Ising model on the close-packed bilayer, with J₁, J₁′, J₂ and J₃′

The infinite close-packed bilayer consists of the integer points (x, y, z) with z = 0 or 1 and x − y ≡ z mod 3, with metric R² = x² + xy + y² + 2z². Each site has a spin σ = ±1, and H = Σ J σᵢσⱼ, counting each pair once, with couplings labelled by symmetry class.

class | R² | example | pairs per site
1 | 3 | (0,0,0) to (1,1,0), Δz = 0 | 3
1′ | 3 | (0,0,0) to (1,0,1), Δz = ±1 | 3/2
2 | 6 | (0,0,0) to (0,2,1) | 3/2
3′ | 9 | (0,0,0) to (2,1,1), Δz = ±1 | 3

Bound the ground-state energy per site, E₀, for (J₁, J₁′, J₂, J₃′) = (4, 4, −1, −2), (4, 1, 3, 2), (5, −3, −1, −1), (4, −4, −2, −1) and (3, 2, 1, 1).

With spatial averages C = ⟨σᵢσⱼ⟩, the energy per site is E = 3J₁C₁ + (3/2)J₁′C₁′ + (3/2)J₂C₂ + 3J₃′C₃′. An inequality that holds in every state of a small cluster can be averaged over all the cluster's symmetry images. That makes it a linear constraint on these moments in any configuration, periodic or not. Below, a, b, c, … are the values on a cluster's sites, in order, and brackets give the classes of their pairs. Each step adds a constraint that the last optimum violates, and minimizes E again. The steps were picked from a wider search, with the final certificate known.

For (4, 4, −1, −2), E = 12C₁ + 6C₁′ − (3/2)C₂ − 6C₃′. Term by term, E ≥ −51/2 at the moments (C₁, C₁′, C₂, C₃′) = (−1, −1, 1, 1).
On the equilateral triangle a (0,0,0), b (1,1,0), c (−1,2,0) [all pairs in class 1], ⟨(a+b+c)²⟩ = 3 + 6C₁ ≥ 1, as the sum is odd, so L₁ = 1 + 3C₁ ≥ 0. It was −2 at the last optimum; now linear programming gives E ≥ −35/2 at (−1/3, −1, 1, 1).
On the triangle a (0,0,0), b (−1,2,0), c (2,1,1) [ab in class 1; ac, bc in 3′], (a+b−c)² ≥ 1 gives L₂ = 1 + C₁ − 2C₃′ ≥ 0. It was −4/3; now E ≥ −27/2 at (−1/3, −1, 1, 1/3).
On (0,0,0), (1,1,0), (1,0,1) [ab in 1; ac, bc in 1′], (a+b+c)² ≥ 1 gives L₃ = 1 + C₁ + 2C₁′ ≥ 0. It was −4/3; now E ≥ −19/2 at (−1/3, −1/3, 1, 1/3).
On (0,0,0), (2,1,1), (0,2,1) [bc in 1; ac in 2; ab in 3′], (b+c−a)² ≥ 1 gives L₄ = 1 + C₁ − C₂ − C₃′ ≥ 0. It was −2/3; now E ≥ −17/2 at (−1/3, −1/3, 1/3, 1/3).
The certificate is E + 17/2 = (7/4)L₁ + (9/4)L₂ + 3L₃ + (3/2)L₄, in which no term is negative. From above, a search of periodic cells suggests σ = −1 only where y + 2z ≡ 0, 1 mod 4 (8-site cell). Per cell 16 of 24, 8 of 12, 4 of 12 and 8 of 24 pairs are antiparallel, which matches the optimum, so E₀ = −17/2.
Relative to the ordering energy (a uniformly random configuration’s energy minus this one’s), 17/2, the gap went 200%, 106%, 59%, 12%, 0, and dropping one constraint reopens it to 41% (L₁), 35% (L₂), 47% (L₃) or 12% (L₄). For general couplings the multipliers are (4J₁ − J₁′ + J₂ + 2J₃′)/4 on L₁, (3J₂ − 6J₃′)/4 on L₂, 3J₁′/4 on L₃ and −3J₂/2 on L₄. Varying J₃′ alone, the proof holds for −11/2 ≤ J₃′ ≤ −1/2. Above −1/2 the structure is beaten by σ = −1 only where x + y ≡ 0 mod 2 (4-site cell), with moments (−1/3, −1/3, 1, −1/3).

For (4, 1, 3, 2), E = 12C₁ + (3/2)C₁′ + (9/2)C₂ + 6C₃′. With L₁ to L₄, E ≥ −15 at (−1/3, −1/3, −1, −1).
On the sites of L₄, (a+b+c)² ≥ 1 gives L₅ = 1 + C₁ + C₂ + C₃′ ≥ 0. It was −4/3; now E ≥ −9 at (−1/3, −1/3, 1/3, −1).
On the sites of L₂, (a+b+c)² ≥ 1 gives L₆ = 1 + C₁ + 2C₃′ ≥ 0. It was −4/3; now E ≥ −8 at (−1/3, −1/3, −1/3, −1/3).
On a (2,−1,0), b (0,0,0), c (1,1,0), d (2,1,1), e (0,2,1) [ab, ac, bc, de in 1; cd, ce in 1′; ad, be in 2; ae, bd in 3′], ⟨(a+b+c+d+e)²⟩ = 5 + 8C₁ + 4C₁′ + 4C₂ + 4C₃′ ≥ 1, so L₇ = 1 + 2C₁ + C₁′ + C₂ + C₃′ ≥ 0. It was −2/3; now E ≥ −7 at (−1/3, 1/3, −1/3, −1/3).
The certificate is E + 7 = (7/4)L₁ + 3L₅ + (3/4)L₆ + (3/2)L₇. Take σ = −1 only where y ≡ 0, 1 mod 4 (8-site cell). Per cell 16 of 24, 4 of 12, 8 of 12 and 16 of 24 pairs are antiparallel, which matches the optimum, so E₀ = −7.
Relative to the ordering energy, 7, the gap went 114%, 29%, 14%, 0, and dropping one constraint reopens it to 50% (L₁), 29% (L₅), 14% (L₆) or 14% (L₇). For general couplings the multipliers are (4J₁ − 2J₁′ − J₂ − 2J₃′)/4 on L₁, (3J₂ − 3J₁′)/2 on L₅, (6J₃′ − 3J₂)/4 on L₆ and 3J₁′/2 on L₇. Varying J₁′ alone, the proof holds for 0 ≤ J₁′ ≤ 3.

For (5, −3, −1, −1), E = 15C₁ − (9/2)C₁′ − (3/2)C₂ − 3C₃′. With L₁ to L₇, E ≥ −11 at (−1/3, 1, 1/3, 1/3).
On the sites of L₃, (a+b−c)² ≥ 1 gives L₈ = 1 + C₁ − 2C₁′ ≥ 0. It was −4/3; now E ≥ −8 at (−1/3, 1/3, 1/3, 1/3).
On a (0,0,0), b (1,1,0), c (−1,2,0), d (0,−1,1), e (1,0,1) [ab, ac, bc, de in 1; ad, ae, be in 1′; ce in 2; bd, cd in 3′], ⟨(a+b+c−d−e)²⟩ = 5 + 8C₁ − 6C₁′ − 2C₂ − 4C₃′ ≥ 1, so L₉ = 2 + 4C₁ − 3C₁′ − C₂ − 2C₃′ ≥ 0. It was −4/3; now E ≥ −6 at (−1/3, 1/3, 1/3, −1/3).
The certificate is E + 6 = 3L₁ + (3/2)L₉. Take σ = −1 only where x + y + z ≡ 0 mod 2 (4-site cell). Per cell 8 of 12, 2 of 6, 6 of 6 and 4 of 12 pairs are antiparallel, and the moments are (−1/3, 1/3, −1, 1/3), so E₀ = −6.
Relative to the ordering energy, 6, the gap went 83%, 33%, 0, and dropping one constraint reopens it to 40% (L₁) or 33% (L₉). The simpler choice of σ = +1 everywhere has moments (1, 1, 1, 1), so the certificate's nonzero term is L₁ = 4, and it lies 3·4 = 12 above the lower bound.

For (4, −4, −2, −1), E = 12C₁ − 6C₁′ − 3C₂ − 3C₃′. With L₁ to L₉, E ≥ −20/3 at (−1/3, 1/9, 1, −1/3).
On (0,0,0), (1,1,0), (0,2,1) [ab in 1; bc in 1′; ac in 2], (a+b−c)² ≥ 1 gives L₁₀ = 1 + C₁ − C₁′ − C₂ ≥ 0. It was −4/9; now E ≥ −6 at (−1/3, 1/3, 1/3, −1/3).
On a (0,0,0), b (1,1,0), c (−1,2,0), d (1,0,1), e (0,2,1) [ab, ac, bc, de in 1; ad, bd, be, ce in 1′; ae, cd in 2], ⟨(a+b+c−d−e)²⟩ = 5 + 8C₁ − 8C₁′ − 4C₂ ≥ 1, so L₁₁ = 1 + 2C₁ − 2C₁′ − C₂ ≥ 0. It was −2/3; now E ≥ −28/5 at (−1/3, −1/15, 7/15, 1/5).
On the sites of L₇, ⟨(a+b+c−d−e)²⟩ = 5 + 8C₁ − 4C₁′ − 4C₂ − 4C₃′ ≥ 1, so L₁₂ = 1 + 2C₁ − C₁′ − C₂ − C₃′ ≥ 0. It was −4/15; now E ≥ −16/3 at (−1/3, 1/9, 1/9, 1/9).
The certificate is E + 16/3 = (4/3)L₁ + L₉ + L₁₁ + L₁₂. Take σ = +1 only where y ≡ 0 mod 3 (6-site cell). Per cell 12 of 18, 4 of 9, 4 of 9 and 8 of 18 pairs are antiparallel, which matches the optimum, so E₀ = −16/3.
Relative to the ordering energy, 16/3, the gap went 25%, 13%, 5.0%, 0, and dropping one constraint reopens it to 13% (L₁), 13% (L₉), 13% (L₁₁) or 5.0% (L₁₂). As C₃′ = 1/9 + (2/9)L₁ − (1/3)L₉ + (2/3)L₁₁ − (1/3)L₁₂, any configuration within ε of E₀ has 1/9 − (1/3)ε ≤ C₃′ ≤ 1/9 + (2/3)ε.

For (3, 2, 1, 1), E = 9C₁ + 3C₁′ + (3/2)C₂ + 3C₃′. With L₁ to L₁₂, E ≥ −9/2 at (−1/3, −1/3, 1/3, −1/3).
On the sites of L₉, ⟨(a+b+c+d+e)²⟩ = 5 + 8C₁ + 6C₁′ + 2C₂ + 4C₃′ ≥ 1, so L₁₃ = 2 + 4C₁ + 3C₁′ + C₂ + 2C₃′ ≥ 0. It was −2/3; now E ≥ −4 at (−1/3, 0, 0, −1/3).
On a (0,0,0), b (1,1,0), c (−1,2,0), d (0,3,0), e (1,0,1), f (−1,1,1), g (2,1,1), k (0,2,1), add these lines, whose means follow the arrows:
  3(bc + ek) + 2(ab + ac + bd + cd + ef + eg + fk + gk) → 22C₁
  3(bg + dk) + 2(be + bk + ck) − 2af → 10C₁′
  2(ce + dg) → 4C₂
  3(cg + de) + 2(ag + df) → 10C₃′
Over 2⁸ states the least sum is −10, so L₁₄ = 5 + 11C₁ + 5C₁′ + 2C₂ + 5C₃′ ≥ 0. It was −1/3; now E ≥ −23/6 at (−1/3, −1/9, −1/9, −1/9).
The certificate is E + 23/6 = (5/6)L₁ + (1/2)L₇ + (1/2)L₁₄. Take σ = −1 only where 3x + z ≡ 0, 1, 4 mod 9 (6-site cell). Per cell 12 of 18, 5 of 9, 5 of 9 and 10 of 18 pairs are antiparallel, which matches the optimum, so E₀ = −23/6.
Relative to the ordering energy, 23/6, the gap went 17%, 4.3%, 0, and dropping one constraint reopens it to 10% (L₁), 4.3% (L₇) or 4.3% (L₁₄). For general couplings the multipliers are (6J₁ + J₁′ + J₂ − 16J₃′)/6 on L₁, (5J₂ − J₁′ − 2J₃′)/2 on L₇, (3J₁′ − 6J₃′)/2 on L₁₃ and (4J₃′ − J₁′ − J₂)/2 on L₁₄. Varying J₁′ alone, the proof holds for 2 ≤ J₁′ ≤ 3. Above 3 the structure is beaten by σ = −1 only where x + y ≡ 0 mod 2 (4-site cell), with moments (−1/3, −1/3, 1, −1/3).

The searches whose results were kept took 0.2 s, with candidate clusters and inequalities already listed.